Weighted clusters for a compass–Heisenberg-type model on the Union Jack lattice, K = (1, 1), J = −0.2

Spins 1/2 with Pauli matrices σ = (X, Y, Z) sit on the infinite Union Jack lattice (the dual of the tiling 4.8²). Its 2D cell has four sites (A1, A2, B1, B2), and A2(−1,0) is A2 shifted by (−1,0) cells. Each cell's twelve bonds form two symmetry classes:
class 1, K₁ = 1: x-bonds A1–A2, A1–A2(−1,0), A1–A2(0,−1), A1–A2(−1,−1) (making a connected net)
class 2, K₂ = 1: y-bonds A1–B1, A1–B1(0,−1), A1–B2, A1–B2(−1,0); z-bonds A2–B1, A2–B1(1,0), A2–B2, A2–B2(0,1) (making a connected net)
H = Σ K σᵞᵢσᵞⱼ + J Σ σᵢ·σⱼ counts each bond once, with J = −0.2. Here γ is the bond's own axis. Bound the ground-state energy per site, e.

Bounds are rounded outwards (lower ones down, upper ones up). Unless stated otherwise, gaps and percentages come from the printed numbers.

Let k₁, k₂ be the means of ⟨σᵞσᵞ⟩ over each class and c₁, c₂ those of ⟨σ·σ⟩ over each class. Then e = k₁ + 2k₂ − 0.2 c₁ − 0.4 c₂. A symmetry that permutes the bonds' axes permutes X, Y and Z with them, by a rotation that includes time reversal if the permutation is odd. One bond is diagonal in Bell states, with levels −0.4, −1.2, 0.8, 0.8. Term by term, e ≥ −3 × 1.2 = −3.6000.

Any state bounds e from above. These repeat a unit along the given cell vectors, perhaps with commuting or disjoint gates on top, so that interval arithmetic can evaluate them on the infinite lattice.
optimized unit | repeated by | e ≤
four unentangled spins | (1,0) (0,1) | −1.2 + 10⁻⁶
four spins with 12 commuting gates exp(−iθSᶻSᶻ), one a bond, in local axes | (1,0) (0,1) | −1.2686
one 16-site cluster | (2,0) (0,2) | −1.2559
one 16-site cluster joined by three 4-site gates | (2,0) (0,2) | −1.2755

For Anderson's cluster bound, spread one cell's total couplings, 4 for k₁, 8 for k₂, −0.8 for c₁ and −1.6 for c₂, over the matching terms in a cluster, to make an operator W. Averaged over its symmetry copies, ⟨W⟩ = 4e in the ground state, so e ≥ λ/4 for its lowest eigenvalue λ. The weights can be tuned, and other terms added with weights that cancel over equivalent places, since neither changes that average. These are six of 50 clusters tried with tuned weights, each the best trade-off of bound and simplicity in its size range, except IV, picked as a weaker contrast:
I, a class-1 bond with two of its twelve neighbours: A1, A2, B1, B2
II, B1 with its four neighbours and two further sites: B1, A1, A1(0,1), A2, A2(−1,0), B2, B2(−1,0)
III, A1 with its eight neighbours: A1, B1, B2, B1(0,−1), B2(−1,0), A2, A2(−1,0), A2(0,−1), A2(−1,−1)
IV, B1 with its four neighbours and four further sites: B1, A1, A2, A1(0,1), A2(−1,0), B2, B2(−1,0), B2(0,1), B2(−1,1)
V, a class-2 bond with its eight neighbours and one further site: A1, B1, A1(0,1), B1(0,−1), A1(0,−1), A2, A2(−1,0), A2(0,−1), A2(−1,−1), B2, B2(−1,0)
VI, A1 with its eight neighbours and four further sites: A1, B1, B2, B1(0,−1), B2(−1,0), A2, A2(−1,0), A2(0,−1), A2(−1,−1), A1(1,0), A1(−1,0), A1(0,1), A1(0,−1)

The table has certified lower bounds on e, with the number of free weights in brackets. The gap is from a row's best bound to the best trial state's energy, relative to that energy's magnitude, 1.2755.
cluster | sites | bonds by class | equal weights | tuned weights | added pair terms | added four-site terms | gap | seconds
I | 4 | 1+4 | −1.4697 | none free | none free | none free | 15% | <0.1
II | 7 | 4+8 | −1.4744 | −1.4175 (10) | −1.4114 (28) | not run | 11% | 0.3
III | 9 | 4+12 | −1.5285 | −1.3653 (2) | −1.3628 (6) | −1.3611 (12) | 6.7% | 0.4
IV | 9 | 4+12 | −1.3869 | −1.3866 (2) | −1.3863 (4) | −1.3852 (6) | 8.6% | 0.2
V | 11 | 8+14 | −1.4181 | −1.3531 (10) | −1.3364 (38) | not run | 4.8% | 3
VI | 13 | 12+16 | −1.3686 | −1.3410 (6) | −1.3268 (24) | not run | 4.0% | 9
On VI, tuned weights close 30% of the gap from −1.3686 and added pair terms 15%.

Number the sites of VI from 1 to 13. Each row's terms share its weight evenly.
for | terms | equal weight | mean in a ground state of that W | tuned weight
k₁ | 1–6, 1–7, 1–8, 1–9 | 4/3 | −0.422 | 2.97
k₁ | 6–10, 6–12, 7–11, 7–12, 8–10, 8–13, 9–11, 9–13 | 8/3 | −0.633 | 1.03
k₂ | 1–2, 1–3, 1–4, 1–5 | 2 | −0.598 | 3.04
k₂ | 2–6, 2–7, 3–6, 3–8, 4–8, 4–9, 5–7, 5–9 | 4 | −0.492 | 3.92
k₂ | 2–12, 3–10, 4–13, 5–11 | 2 | −0.461 | 1.04
c₁ | 1–6, 1–7, 1–8, 1–9 | −4/15 | −0.559 | −0.54
c₁ | 6–10, 6–12, 7–11, 7–12, 8–10, 8–13, 9–11, 9–13 | −8/15 | −0.485 | −0.26
c₂ | 1–2, 1–3, 1–4, 1–5 | −0.4 | −0.288 | −0.63
c₂ | 2–6, 2–7, 3–6, 3–8, 4–8, 4–9, 5–7, 5–9 | −0.8 | −0.237 | −0.71
c₂ | 2–12, 3–10, 4–13, 5–11 | −0.4 | −0.382 | −0.26
Equal weights let k₂ be −0.598 on 1–2 but −0.461 on the equivalent 2–12. Tuning gives these two terms the weights 0.76 and 0.26, and both means become −0.519 in a mixture of the tuned W's lowest states. With these rounded weights, interval Cholesky factorization proves W ≥ −5.3638, so e ≥ −1.3410.

That optimum still tells apart operators that the lattice makes equivalent. Added terms equalize the sets (a), (b) and (c) in turn, each the best of up to four tried, using three of the 18 further free weights.
set | added terms | mean just before its turn | weight
(a) | Z₄Z₆, Z₅Z₆, Z₃Z₇, Z₄Z₇, Z₂Z₈, Z₅Z₈, Z₂Z₉, Z₃Z₉ | −0.389 | 0.21
(a) | Y₂Y₁₀, Y₄Y₁₀, Y₂Y₁₁, Y₄Y₁₁, Y₃Y₁₂, Y₅Y₁₂, Y₃Y₁₃, Y₅Y₁₃ | −0.473 | −0.21
(b) | Z₁Z₁₀, Z₁Z₁₂, Z₁Z₁₁, Z₁Z₁₃ | −0.012 | 0.25
(b) | Y₆Y₇, Y₆Y₈, Y₇Y₉, Y₈Y₉ | −0.071 | −0.25
(c) | Y₂Y₃, Y₂Y₅, Y₃Y₄, Y₄Y₅ | 0.531 | 0.15
(c) | Z₂Z₃, Z₂Z₅, Z₃Z₄, Z₄Z₅ | 0.487 | −0.15
The ten earlier weights are now 3.29, 0.71, 3.57, 3.38, 1.05, −0.57, −0.23, −0.65, −0.75, −0.2. With this rounding, W ≥ −5.3405, so e ≥ −1.3352, a gain of 0.0058. With unrounded weights, the three steps bring 53%, 33% and 14% of the gain. The table's −1.3268 comes from a separate certificate, with all 24 free weights tuned to seven decimals.

The best lower bound is the table's entry for VI with added pair terms, whose certificate isn't printed. So −1.3268 ≤ e ≤ −1.2755, which is 0.0755 to 0.1268 below the unentangled state's −1.2. Diagonalizing 16 sites with periods (2,0) (0,2) gives an uncertified −1.3084.
uncertified mean | optimum of cluster VI | best trial state | difference × coefficient in e
k₁ | −0.5311 | −0.5150 | 0.0161
k₂ | −0.5182 | −0.5078 | 0.0208
c₁ | −0.4989 | −0.5155 | 0.0033
c₂ | −0.3523 | −0.3800 | 0.0111
The last column adds up to 0.0513, which is cluster VI's gap.

Retuning cluster V, without added terms, at other values of J gives these bounds, beside its uncertified means:
J | e ≥ | k₁ | k₂ | c₁ | c₂
−0.8 | −1.7824 | 0.11 | 0.004 | 0.76 | 0.81
−0.6 | −1.3528 | 0.02 | −0.13 | 0.54 | 0.66
−0.4 | −1.1976 | −0.38 | −0.48 | −0.16 | −0.11
0 | −1.6347 | −0.56 | −0.54 | −0.56 | −0.54
0.2 | −1.9922 | −0.54 | −0.53 | −0.60 | −0.66
0.6 | −2.8140 | −0.49 | −0.52 | −0.63 | −0.76
Used as a trial state at another J, the original ground state has energy e + (c₁ + 2c₂)(J + 0.2), which can't be below that row's bound. Since e ≤ −1.2755, J = 0.2 gives c₁ + 2c₂ ≥ (−1.9922 + 1.2755)/0.4 ≥ −1.792 and J = −0.4 gives c₁ + 2c₂ ≤ (−1.1976 + 1.2755)/(−0.2) ≤ −0.389.